Rydberg blockade on a king's graph with vacancies (17 atoms), at detuning Δ = 1

17 atoms sit on a square grid of spacing 1 (dots are empty):
  1  .  .  2  .
  3  4  5  6  7
  8  9 10 11  .
 12 13 14 15  .
  .  .  . 16 17
A radius of 1.6 blockades 40 pairs. No such pair may be doubly excited. In units of half the Rabi frequency, H = −Σ σˣᵢ − Δk on the allowed configurations, where k counts excited atoms and Δ = 1. Bound the lowest energy E₀.

Bounds, including those on Hψ/ψ, ⟨k⟩ and the cliques' levels, are rounded outwards (lower ones down, upper ones up). Widths come from the printed bounds.

Keeping the blockade only inside the cliques {1,3,4}, {2,7}, {5,6,10,11}, {8,9,12,13}, {14}, {15,16,17} enlarges the space, which can only lower the energy. Each clique is then a superatom whose drive grows as √size, with lowest level −(1 + √(1 + 4×4))/2 > −2.562, −(1 + √(1 + 4×3))/2 > −2.303, −(1 + √(1 + 4×2))/2 = −2 and −(1 + √(1 + 4×1))/2 > −1.619, so E₀ ≥ −2×2.562 − 2×2.303 − 2 − 1.619 = −13.349.

Off-diagonal elements are ≤ 0, so E₀ ≥ min Hψ/ψ for any ψ > 0 (Barta). The N(k) configurations with k excitations leave at most F(k) atoms free to be excited. Take ψ = 0.8ᵏ. Then Hψ/ψ (last column) is lowest for an excited set that leaves the most free:
k | N | such a set | its free atoms | F | −k/0.8 − k − 0.8F ≥
0 | 1 | {} | {1…17} | 17 | −13.6
1 | 17 | {1} | {2,5…17} | 14 | −13.45
2 | 96 | {1,17} | {2,5…14} | 11 | −13.3
3 | 226 | {1,2,17} | {8…14} | 7 | −12.35
4 | 216 | {1,2,11,16} | {8,9,12,13} | 4 | −12.2
5 | 65 | {1,5,7,14,17} | {8,12} | 2 | −12.85
6 | 3 | {1,5,7,8,14,17} | {} | 0 | −13.5
So this ψ gives E₀ ≥ −13.60. From above, ψ = 0.75ᵏ weights the rows by N×0.5625ᵏ ≈ 1, 9.56, 30.4, 40.2, 21.6, 3.66, 0.0950. The unrounded weights give ⟨k⟩ ≥ 2.781, so E₀ ≤ −(1 + 2/0.75)⟨k⟩ ≤ −10.19.

Now let ψ be any function of k. Barta gives E₀ ≥ −12.62 if every ratio r(k) = ψ(k+1)/ψ(k) has F(k)r(k) ≤ 12.62 − k − k/r(k−1). Rounding each down:
  r(0) = 12.62/17 → 0.742
  r(1) = (12.62 − 1 − 1/0.742)/14 → 0.733
  r(2) = (12.62 − 2 − 2/0.733)/11 → 0.717
  r(3) = (12.62 − 3 − 3/0.717)/7 → 0.776
  r(4) = (12.62 − 4 − 4/0.776)/4 → 0.866
  r(5) = (12.62 − 5 − 5/0.866)/2 → 0.923
and finally 12.62 − 6 − 6/0.923 ≈ 0.12 ≥ 0. This is a tridiagonal eigenproblem with squared off-diagonals (k+1)F(k) = 17, 28, 33, 28, 20, 12. Rayleigh's upper bound replaces F(k) by its mean (k+1)N(k+1)/N(k), giving 17, 2²×96/17 ≈ 22.6, 3²×226/96 ≈ 21.2, 4²×216/226 ≈ 15.3, 5²×65/216 ≈ 7.52, 6²×3/65 ≈ 1.66.

Barta's and Rayleigh's bounds, each optimized separately, with parameters counted after symmetry and widths relative to the 4.7627 that driving provably gains below −6:
  ψ(k), from the two tridiagonal eigenvalues (6 parameters): [−12.6115, −10.2563], 49%
  a factor per excited atom (17 parameters): [−12.4047, −10.6777], 36%
  × a function of k (22 parameters, 0.1 s): [−11.8268, −10.6952], 24%
  × a factor per free atom (36 parameters, 0.2 s): [−11.0209, −10.7547], 5.6%
  × pair factors at distance 2 in the blockade graph (75 parameters, 1 s): [−10.9241, −10.7569], 3.5%
  eigenvector (all 624 configurations): [−10.7628, −10.7627]

Elsewhere ψ(k) gives [−3.66, −3.35] at Δ = −4, [−9.53, −7.81] at Δ = 0, [−16.65, −13.75] at Δ = 2 and [−120.60, −120.08] at Δ = 20. For large Δ the ends approach −6Δ − 12/Δ and −6Δ − 1.66/Δ.